Bazley's bounds for two electrons on a 3-sphere, with screened Coulomb repulsion

Two electrons on the surface of a 3-sphere in ℝ⁴ have H = −½(∇₁² + ∇₂²) + V, with V = 5/(0.25r + r³) along the chord r, for unit radius. E is the lowest level of symmetry ¹D°, whose states are functions of r times (x₁y₂ − x₂y₁)(z₁ − z₂) + (x₁z₂ − x₂z₁)(y₁ − y₂).

Bounds are rounded outwards (lower ones down, upper ones up). Gaps come from the printed numbers.

Write the state as f(r) times the free state with orbital momenta 1 and 2. On f, H = 11/2 + K + V, and means ⟨…⟩ have the weight r⁶(4 − r²)^(3/2) on [0, 2]. Here Krᵏ = ¼k(k + 10) rᵏ − k(k + 5) rᵏ⁻², so Kr² = −14 + 6r² and Kr⁴ = −36r² + 14r⁴. ⟨Krᵏ⟩ = 0 and ⟨r⟩ = μ = (16384/3465)/π ≈ 1.505105 give ⟨r²⟩ = 7/3, ⟨r³⟩ = (32/13)μ, ⟨r⁴⟩ = 6, ⟨r⁵⟩ = (256/39)μ, ⟨r⁶⟩ = 33/2, ⟨r⁷⟩ = (4096/221)μ, ⟨r⁸⟩ = 143/3, ⟨r⁹⟩ = (229376/4199)μ and ⟨r¹¹⟩ = (2097152/12597)μ.

K has eigenfunctions f₀ = 1, f₁ = 1 − (3/7)r² and f₂ = 1 − r² + (2/9)r⁴, at 0, 6 and 14, and ⟨f₁²⟩ = ⟨1 − (6/7)r² + (9/49)r⁴⟩ = 1 − 2 + 54/49 = 5/49 and ⟨f₂²⟩ = ⟨1 − 2r² + (13/9)r⁴ − (4/9)r⁶ + (4/81)r⁸⟩ = 1 − 14/3 + 26/3 − 22/3 + 572/243 = 5/243. If P projects on the first n, Schwarz's inequality gives Bazley's V ≥ P(PV⁻¹P)⁻¹P. K plus this smaller operator is an n × n matrix with all other levels untouched, so its levels are lower bounds. V⁻¹ = (0.25r + r³)/5 needs
⟨f₀|0.25r + r³|f₀⟩ = ⟨(1/4)r + r³⟩ = (1/4)μ + (32/13)μ = (141/52)μ
⟨f₀|0.25r + r³|f₁⟩ = ⟨(1/4)r + (25/28)r³ − (3/7)r⁵⟩ = (1/4)μ + (200/91)μ − (256/91)μ = −(19/52)μ
⟨f₁|0.25r + r³|f₁⟩ = ⟨(1/4)r + (11/14)r³ − (159/196)r⁵ + (9/49)r⁷⟩ = (1/4)μ + (176/91)μ − (3392/637)μ + (36864/10829)μ = (11405/43316)μ
⟨f₀|0.25r + r³|f₂⟩ = ⟨(1/4)r + (3/4)r³ − (17/18)r⁵ + (2/9)r⁷⟩ = (1/4)μ + (24/13)μ − (2176/351)μ + (8192/1989)μ = (367/23868)μ
⟨f₁|0.25r + r³|f₂⟩ = ⟨(1/4)r + (9/14)r³ − (319/252)r⁵ + (79/126)r⁷ − (2/21)r⁹⟩ = (1/4)μ + (144/91)μ − (20416/2457)μ + (161792/13923)μ − (65536/12597)μ = −(26723/453492)μ
⟨f₂|0.25r + r³|f₂⟩ = ⟨(1/4)r + (1/2)r³ − (59/36)r⁵ + (4/3)r⁷ − (35/81)r⁹ + (4/81)r¹¹⟩ = (212741/4081428)μ.
Normalized, V⁻¹ ≈ [[0.8162, −0.3443, 0.03227], [−0.3443, 0.7767, −0.3871], [0.03227, −0.3871, 0.7626]], which is inverted before rounding.
n = 1 gives the level 5/((141/52)μ) ≈ 1.225 < 6, so E − 11/2 ≥ 1.225.
For n = 2, inverting and adding K gives [[1.507, 0.668], [0.668, 7.584]], with lowest eigenvalue 4.5455 − √(3.0385² + 0.668²) ≈ 1.434 < 14, so E − 11/2 ≥ 1.434.
For n = 3, inverting and adding K gives [[1.5885, 0.8979, 0.3886], [0.8979, 8.2310, 1.0946], [0.3886, 1.0946, 15.8506]], with lowest eigenvalue 1.465 < 24, so E − 11/2 ≥ 1.465.

Rayleigh–Ritz in the same functions gives upper bounds. Here are the bounds on E − 11/2, with gaps relative to V's shift of this level, about 1.47.
n | lower | upper | gap
1 | 1.225 | 1.635 | 28%
2 | 1.434 | 1.485 | 3.5%
4 | 1.4711 | 1.4734 | 0.16%
8 | 1.473021 | 1.473048 | 0.0018%
16 | 1.47304434 | 1.47304458 | 1.6×10⁻⁵%
32 | 1.4730445480 | 1.4730445517 | 2.5×10⁻⁷%
Even functions miss the cusp f′(0)/f(0) = 10/3. Altogether 6.9730445480 ≤ E ≤ 6.9730445517.